Six strictly correlated electrons in a harmonic dot

In the continuous plane, six electrons have the angle-averaged density ρ of oscillator orbitals of unit length. By radial nodes and angular momentum, the occupations are 1 in (0, 0), 2 in (0, 1), 1 in (1, 0) and 2 in (0, 2). Pairs at distance d repel with w = 1/d. V is the least mean repulsion of any plan, a joint distribution of the 6 positions with density ρ.

Bounds on V are rounded outwards (lower ones down, upper ones up), and percentages come from the printed numbers unless stated otherwise.

A first bound uses only ∫r²ρ = 1·1 + 2·2 + 1·3 + 2·3 = 14. As Σ_{i<j} d² = 6Σ|r_i|² − |Σr_i|², the mean d² of the 15 pairs is at most (2/5)·14 = 5.6, and since w is falling and convex in d², V is at least 15 times w at that d²: V ≥ 6.33.

Upper bounds. The mean number N(r) within r is 1, 2, … at r = 0.777, 1.13, 1.41, 1.67, 2.00. Cut ρ into 2400 thin annuli of equal weight, deal them into 400 equally likely configurations, optimize each one's angles and rotate it at random. Placing electrons at N(r) = t, 1 + t, 2 + t, … for 0 < t < 1 gives V ≤ 7.5556, the zigzag t, 2 − t, 2 + t, 4 − t, 4 + t, … gives 7.5124, and annealing the deal gives 7.4844 (5 s).

Lower bounds. Suppose w ≥ g = u(r) + u(r′) + Σ_{l≤L} K_l(r, r′) cos lθ at all radii and mutual angles θ, where each kernel K_l is positive semidefinite. Summed over all pairs and self-pairs, its term is a sum of squared multipole moments, which average at least those of ρ (zero for l > 0). So V ≥ 5∫ρu + ½∬ρρK₀ − ½Σ∫ρK_l(r, r). A semidefinite program finds g in 18 radial splines, and interval arithmetic checks it everywhere, lowering it slightly where needed. Gaps to the best plan are relative to its repulsion:
L | unknowns | V ≥ | gap | time | g at r = r′ = 1.4
0 | 171 | 5.8024 | 22% | 5 s | 0.357
1 | 342 | 7.1101 | 5.0% | 6 s | 0.499 + 0.188 cos θ
2 | 513 | 7.4245 | 0.80% | 10 s | 0.573 + 0.288 cos θ + 0.072 cos 2θ
3 | 684 | 7.4773 | 0.095% | 10 s | 0.613 + 0.346 cos θ + 0.114 cos 2θ + 0.025 cos 3θ
4 | 855 | 7.4774 | 0.094% | 8 s | 0.613 + 0.346 cos θ + 0.113 cos 2θ + 0.025 cos 3θ
Terms of g under 0.0005 in size are left out.

So 7.4774 ≤ V ≤ 7.4844. What follows is uncertified. In the best plan, multipole fluctuations account for 10% of the unrounded gap (l = 0), 16% (l = 1), 9% (l = 2) and 4% (l = 3). The rest is any other l, w − g on the plan's pairs, and discretization.

The bound's derivative approximates the Kantorovich potential v = δV/δρ; a trap −v would balance the repulsion. The last three columns are averages over the best plan, for an electron at r and for the count within r:
r | N(r) | ρ | v − v(2.5) | r² × outward force | distance to nearest neighbour | count's variance
0.32 | 0.20 | 0.58 | 1.82 | 0.03 | 1.5 | 0.16
0.58 | 0.59 | 0.51 | 1.71 | 0.21 | 1.4 | 0.24
0.83 | 1.13 | 0.47 | 1.52 | 0.60 | 1.4 | 0.11
1 | 1.59 | 0.47 | 1.37 | 0.94 | 1.5 | 0.56
1.2 | 2.23 | 0.46 | 1.17 | 1.50 | 1.4 | 0.89
1.3 | 2.59 | 0.45 | 1.07 | 1.79 | 1.5 | 0.58
1.5 | 3.35 | 0.41 | 0.864 | 2.33 | 1.5 | 0.23
1.6 | 3.73 | 0.37 | 0.761 | 2.59 | 1.5 | 0.56
1.8 | 4.44 | 0.29 | 0.564 | 3.07 | 1.6 | 0.63
1.9 | 4.74 | 0.24 | 0.471 | 3.27 | 1.6 | 0.51
2.2 | 5.43 | 0.12 | 0.217 | 3.73 | 1.8 | 0.25
2.5 | 5.79 | 0.049 | 0 | 4.09 | 2.0 | 0.17

How closely the rounded series for g follow w at r = r′ = 1.4:
θ | w | L = 1 | L = 2 | L = 4
15° | 2.736 | 0.681 | 0.914 | 1.063
30° | 1.380 | 0.662 | 0.858 | 0.969
45° | 0.933 | 0.632 | 0.777 | 0.840
60° | 0.714 | 0.593 | 0.681 | 0.705
75° | 0.587 | 0.548 | 0.585 | 0.587
90° | 0.505 | 0.499 | 0.501 | 0.500
105° | 0.450 | 0.450 | 0.436 | 0.443
120° | 0.412 | 0.405 | 0.393 | 0.409
150° | 0.370 | 0.336 | 0.360 | 0.370
180° | 0.357 | 0.311 | 0.357 | 0.355

Each program's dual is a relaxed pair distribution. In any plan 6 + 2⟨Σ_{i<j} cos lθ⟩ is a mean square, but these distributions need to keep it nonnegative only for l ≤ L:
l | L = 1 | L = 2 | L = 4 | plan
1 | 0.2 | 0.3 | 0.4 | 0.4
2 | −19 | 0.7 | 1.0 | 0.7
3 | 19 | −14 | 0.6 | 0.5
4 | 21 | 25 | 2.5 | 1.7
5 | −10 | 5 | 16 | 14
6 | 0.3 | 11 | 9 | 12

Some of the plan's configurations, as radii and angles from the outermost, with their repulsion before rounding:
1.8 at 0°, 1.6 at 74°, 1.5 at 287°, 1.4 at 145°, 1.3 at 216°, 0.23 at 10°: repulsion 7.78
2.2 at 0°, 1.6 at 76°, 1.5 at 288°, 1.3 at 217°, 1.2 at 146°, 0.40 at 9°: repulsion 7.63
2.1 at 0°, 2.1 at 88°, 1.5 at 224°, 1.1 at 294°, 1.1 at 154°, 0.53 at 44°: repulsion 7.51
2.7 at 0°, 1.9 at 129°, 1.7 at 242°, 1.0 at 57°, 0.90 at 315°, 0.64 at 181°: repulsion 7.24
2.4 at 0°, 2.0 at 126°, 1.8 at 242°, 0.97 at 59°, 0.85 at 310°, 0.73 at 179°: repulsion 7.31